Ground-state bootstrap of a ring of quartic oscillators with one diagonal

On the whole of ℝ⁴, with ħ = 1, H = ½(p_x² + p_y² + p_z² + p_w²) + V and
  V = (x² + y² + z² + w²) + 0.25(x⁴ + y⁴ + z⁴ + w⁴) + 0.5(x²w² + x²y² + x²z² + y²z² + z²w²).
Bound the ground energy E₀ on both sides.

Bounds, including derived ones, are rounded outwards (lower ones down, upper ones up). Widths, growth factors and percentages come from the printed numbers, and keep two significant digits.

Expanded, V = 0.25x⁴ + 0.5x²y² + 0.5x²z² + 0.5x²w² + 0.25y⁴ + 0.5y²z² + 0.25z⁴ + 0.5z²w² + 0.25w⁴ + x² + y² + z² + w². The ground state is invariant under w → −w, z → −z, y → −y, x → −x, (y, w) → (w, y) and (x, z) → (z, x). The partial derivatives of V are
  V_x = x³ + xy² + xz² + xw² + 2x
  V_y = x²y + y³ + yz² + 2y
  V_z = x²z + y²z + z³ + zw² + 2z
  V_w = x²w + z²w + w³ + 2w
Stationarity, ⟨[H, O]⟩ = 0, gives
  O = xp_x: ⟨p_x²⟩ = ⟨x⁴⟩ + ⟨x²y²⟩ + ⟨x²z²⟩ + ⟨x²w²⟩ + 2⟨x²⟩
  O = yp_y: ⟨p_y²⟩ = ⟨x²y²⟩ + ⟨y⁴⟩ + ⟨y²z²⟩ + 2⟨y²⟩
So E₀ = ⟨ε⟩, with ε = 0.75x⁴ + 1.5x²y² + 1.5x²z² + 1.5x²w² + 0.75y⁴ + 1.5y²z² + 0.75z⁴ + 1.5z²w² + 0.75w⁴ + 2x² + 2y² + 2z² + 2w².

Every state has ⟨O†O⟩ ≥ 0, and the ground state also has ⟨O†[H, O]⟩ ≥ 0, as O cannot lower its energy. For O = ∂_x + W, with a polynomial W, these are ⟨P⟩ ≥ 0 and ⟨N⟩ ≥ 0, where
  P = xV_x + W² − W_x, N = ½V_xx − 2WV_x + 0.5|∇W|², and likewise in the other variables.

From below:
  O = ∂_x + 1.7x: P₁ = x⁴ + x²y² + x²z² + x²w² + 4.89x² − 1.7
  O = ∂_y + 1.6y: P₂ = x²y² + y⁴ + y²z² + 4.56y² − 1.6
  O = ∂_z + 1.7z: P₃ = x²z² + y²z² + z⁴ + z²w² + 4.89z² − 1.7
  O = ∂_w + 1.6w: P₄ = x²w² + z²w² + w⁴ + 4.56w² − 1.6
  ε − 0.5P₁ − 0.5P₂ − 0.5P₃ − 0.5P₄ = 0.25x⁴ + 0.5x²y² + 0.5x²z² + 0.5x²w² + 0.25y⁴ + 0.5y²z² + 0.25z⁴ + 0.5z²w² + 0.25w⁴ − 0.445x² − 0.28y² − 0.445z² − 0.28w² + 3.3
This equals 3.095 + 0.18x²y² + 0.18y²z² + 0.18x²w² + 0.18z²w² + vᵀGv, where the positive pivots of G's Gaussian elimination show that it is a sum of squares:
  v = (w², y², x² + z², 1), G = [0.25, 0, 0.16, −0.14; 0, 0.25, 0.16, −0.14; 0.16, 0.16, 0.25, −0.2225; −0.14, −0.14, −0.2225, 0.205], pivots ≈ 0.25, 0.25, 0.045, 0.0067
Hence E₀ ≥ 3.095.

From above:
  O = ∂_x + 2x: N₅ = −4x⁴ − 4x²y² − 4x²z² − 4x²w² − 6.5x² + 0.5y² + 0.5z² + 0.5w² + 3
  O = ∂_y + 1.9y: N₆ = −3.8x²y² − 3.8y⁴ − 3.8y²z² + 0.5x² − 6.1y² + 0.5z² + 2.805
  O = ∂_z + 2z: N₇ = −4x²z² − 4y²z² − 4z⁴ − 4z²w² + 0.5x² + 0.5y² − 6.5z² + 0.5w² + 3
  O = ∂_w + 1.9w: N₈ = −3.8x²w² − 3.8z²w² − 3.8w⁴ + 0.5x² + 0.5z² − 6.1w² + 2.805
  −ε − 0.265N₅ − 0.286N₆ − 0.265N₇ − 0.286N₈ = 0.31x⁴ + 0.6468x²y² + 0.62x²z² + 0.6468x²w² + 0.3368y⁴ + 0.6468y²z² + 0.31z⁴ + 0.6468z²w² + 0.3368w⁴ − 0.696x² − 0.5204y² − 0.696z² − 0.5204w² − 3.19446
This equals −3.61 + 0.2068x²y² + 0.2068y²z² + 0.2068x²w² + 0.2068z²w² + vᵀGv:
  v = (w², y², x² + z², 1), G = [0.3368, 0, 0.22, −0.2602; 0, 0.3368, 0.22, −0.2602; 0.22, 0.22, 0.31, −0.348; −0.2602, −0.2602, −0.348, 0.41554], pivots ≈ 0.34, 0.34, 0.023, 0.011
Hence E₀ ≤ 3.61.

Give weight 1 to x, y, z and w and weight 2 to each momentum. Both conditions, for all O up to a total weight, and stationarity, for products of two such O, form a semidefinite program in the moments. Its least and greatest ⟨H⟩ bound E₀, and its duals are checked exactly. The width between the bounds is relative to the zero-point energy, E₀ − min V ≈ 3.33.

constraints | free moments | lower | upper | width | seconds
⟨V⟩ with position moments only | 7 | 0 | none | — | 0.05
weight 2, without ⟨O†[H, O]⟩ ≥ 0 | 7 | 3.12 | none | — | 0.1
weight 2 (19 operators) | 7 | 3.12 | 3.60 | 0.14 | 0.1
weight 3 (55 operators) | 18 | 3.32516 | 3.3350 | 0.0030 | 0.5
weight 4 (140 operators) | 39 | 3.32554697 | 3.325587 | 1.2×10⁻⁵ | 1
weight 5 (316 operators) | 79 | 3.32554774 | 3.32554775 | 3.0×10⁻⁹ | 6

Trial states give E₀ ≤ 3.3284 (Hartree product) and E₀ ≤ 3.32554775 (15 oscillator states a variable). The bootstrap's upper bound passes the first at weight 4.

With constraints left out at weight 3, each bound's distance from the opposite end of the best interval, [3.32554774, 3.32554775], grows by the factor in brackets:

restriction | lower | upper
no O above weight 2 mixes variables | 3.276 (×130) | 3.397 (×7.6)
no O above weight 2 mixes three variables | 3.32516 (×1.0) | 3.3350 (×1.0)
⟨O†O⟩ only without momenta | 1.86 (×3800) | 3.53 (×22)
⟨O†[H, O]⟩ ≥ 0 only to weight 2, stationarity kept | 3.12 (×530) | 3.60 (×29)
⟨O†O⟩ only to weight 2 | 3.12 (×530) | 3.60 (×29)

The same constraints bound other means. The further columns are uncertified.

mean of | certified at weight 3 | a loose optimum at weight 2, without ⟨O†[H, O]⟩ ≥ 0 | Hartree product state
x² | [0.2634, 0.2657] | 0.29 | 0.26
y² | [0.2732, 0.2756] | 0.30 | 0.27
x²y² | [0.0697, 0.0730] | 0 within 10⁻⁴ | 0.073
y²w² | [0.0746, 0.0807] | 0.22 | 0.075
x⁴ | [0.2039, 0.2128] | 0.22 | 0.20
p_x² | [0.9447, 0.9494] | 0.87 | 0.95

The covariance of x² and y² is in [−0.0036, 0.0011], which leaves its sign open. O = y − 0.03x²y − 0.03y³ − 0.03yz² has zero mean, ⟨O[H, O]⟩ ≤ 0.4614 and ⟨O²⟩ ≥ 0.2515, so E₁ − E₀ ≤ 1.835 (diagonalization gives 1.815). A Gaussian with variances 0.26, 0.27, 0.26 and 0.27 gives E₀ ≤ 3.33242, above the best upper bound by 0.21% of the zero-point energy.